Density-matrix conditions for the anion of cytosine in the Hubbard model

The neutral parent is C₄H₅N₃O, with the SMILES NC1=NC(=O)NC=C1. Its eight heavy atoms, numbered in that order, have one π orbital each, and the eight bonds are 1–2–3–4–5, 6–7–8, 2–8 and 4–6. The Hamiltonian is H = −t Σ hᵢⱼ + Σ εᵢnᵢ + U Σ nᵢ↑nᵢ↓, where hᵢⱼ = Σσ (c†ᵢσ cⱼσ + h.c.) hops along a bond. Here t = 1 and U = 4, so energies are in units of t. The site energy εᵢ is −3.5 on nitrogens 1 and 6, −0.5 on nitrogen 3, −1 on oxygen 5, and 0 elsewhere.

We bound E₀, the lowest energy of this finite lattice model with 11 π electrons and any spin, by minimizing ⟨H⟩ under conditions that every two-electron density matrix obeys. The dual solutions are verified in interval arithmetic.

Bounds are rounded outwards (lower ones down, upper ones up). Gaps, gains and their percentages come from the printed numbers.

The Hückel levels are −4.064, −3.804, −1.843, −1.408, −0.807, 0.531, 1.084 and 1.810, so 11 free electrons leave an open shell, with one in the orbital at 0.531. The best determinant found gives E₀ ≤ −7.882 and a Lanczos vector of spin 1/2 over 1568 determinants gives E₀ ≤ −8.587, a correlation energy of 0.705.

Averaged over spin rotations, the one- and two-electron density matrices have 1108 distinct entries, which fix ⟨H⟩ and are tied by ⟨Σnᵢ⟩ = 11 and ⟨c†c(Σnᵢ − 11)⟩ = 0. Condition D asks for ⟨A†A⟩ ≥ 0 for every combination A of products cc, which gives blocks of 36 singlet and 28 triplet pairs. Alone, it lets all 55 electron pairs take the ground state of two electrons with the one-body terms divided by 10. That energy is at least −0.7871 for a singlet and −0.7868 for a triplet, so E₀ ≥ 55×(−0.7871) = −43.2905. This puts 5.93 electrons in one orbital.

Q does the same for c†c†, and G for c†c less a constant, with 64 charge and 64 spin operators. T1 and T2 ask for ⟨A†A + AA†⟩ ≥ 0 with A made of ccc or of c†cc, in which three-electron terms cancel. Here their terms lie on at most two atoms or on one of the 10 connected triples.

conditions | largest block | seconds | E₀ ≥ | gap/correlation energy
DQ | 36 | 1.6 | −9.485 | 127%
DG | 64 | 3.2 | −9.396 | 115%
DQG | 64 | 4.1 | −8.790 | 29%
DQG + T1 | 76 | 5.1 | −8.731 | 20%
DQG + T2 terms within a bond | 64 | 4.3 | −8.787 | 28%
DQG + T2 terms on any two atoms | 176 | 7.3 | −8.721 | 19%
DQG + T1 + T2 | 236 | 15 | −8.660 | 10%
DQG at Sᶻ = ½, without the spin average | 127 | 51 | −8.697 | 16%

The optima found violate the missing conditions by these lowest eigenvalues, for A with a unit vector of coefficients over distinct products of spin orbitals.

optimum | Q (singlet, triplet) | G (charge, spin) | T1 (spin ½, 3/2) | T2 (spin ½, 3/2)
D | −4.5, −4.5 | −25, −27 | −4.5, −1.8 | −23, −23
DQ | imposed | −0.17, −0.23 | −0.077, −0.036 | −0.24, −0.22
DG | −0.12, −0.054 | imposed | −0.058, ≥ 0 | −0.12, −0.050
DQG | imposed | imposed | −0.019, ≥ 0 | −0.033, −0.025
DQG + T1 | imposed | imposed | imposed | −0.019, −0.021

A most violated T2 operator at the DQG optimum has 13%, 65% and 22% of its weight on one, two and three atoms. Of the 0.130 that T1 and T2 gain together, T1 alone brings 45% and T2 within bonds 2%. Taking one block out of DQG lowers its unrounded bound by 0.465 for Q's singlets, 0.170 for G's spin block, 0.065 for D's singlets, 0.034 for G's charge block and 0.018 for Q's triplets, and by under 0.001 for D's triplets. Some of the uncertified optimal moments compare with the trial state's as follows.

moment | DQ | DQG | all five | trial state
⟨n₁⟩ | 1.946 | 1.948 | 1.939 | 1.939
⟨n₂⟩ | 1.131 | 1.125 | 1.113 | 1.111
⟨n₃⟩ | 1.248 | 1.280 | 1.306 | 1.325
⟨n₄⟩ | 1.094 | 1.089 | 1.085 | 1.079
⟨n₅⟩ | 1.440 | 1.451 | 1.487 | 1.487
⟨n₁↑n₁↓⟩ | 0.946 | 0.948 | 0.939 | 0.939
⟨n₂↑n₂↓⟩ | 0.165 | 0.185 | 0.188 | 0.191
⟨n₃↑n₃↓⟩ | 0.260 | 0.311 | 0.342 | 0.364
⟨n₄↑n₄↓⟩ | 0.149 | 0.195 | 0.199 | 0.199
⟨n₅↑n₅↓⟩ | 0.444 | 0.461 | 0.500 | 0.501
⟨h₁₂⟩ | 0.418 | 0.421 | 0.453 | 0.455
⟨h₂₃⟩ | 0.917 | 0.871 | 0.871 | 0.835
⟨h₂₈⟩ | 1.005 | 0.997 | 1.006 | 1.020
⟨h₃₄⟩ | 1.072 | 1.073 | 1.094 | 1.123
⟨h₄₅⟩ | 1.209 | 1.176 | 1.173 | 1.197
⟨S₁·S₂⟩ | −0.016 | −0.008 | −0.013 | −0.013
⟨S₂·S₃⟩ | −0.285 | −0.162 | −0.148 | −0.124
⟨S₂·S₈⟩ | −0.362 | −0.272 | −0.264 | −0.275
⟨S₃·S₄⟩ | −0.378 | −0.229 | −0.225 | −0.226
natural occupation 5 | 1.871 | 1.806 | 1.809 | 1.804
natural occupation 6 | 1.076 | 1.022 | 0.988 | 1.008
natural occupation 7 | 0.131 | 0.256 | 0.266 | 0.217

As the electron number N varies, the first three rungs give these lower bounds.

N | best determinant | trial spin | E₀ ≤ | DQ | DG | DQG | last gap/correlation energy
8 | −13.291 | 1 | −14.024 | −15.469 | −14.797 | −14.417 | 54%
9 | −12.299 | 1/2 | −13.202 | −14.556 | −13.841 | −13.472 | 30%
10 | −10.736 | 0 | −11.550 | −12.754 | −12.021 | −11.700 | 18%
11 | −7.882 | 1/2 | −8.587 | −9.485 | −9.396 | −8.790 | 29%
12 | −4.447 | 0 | −5.009 | −5.575 | −6.047 | −5.134 | 22%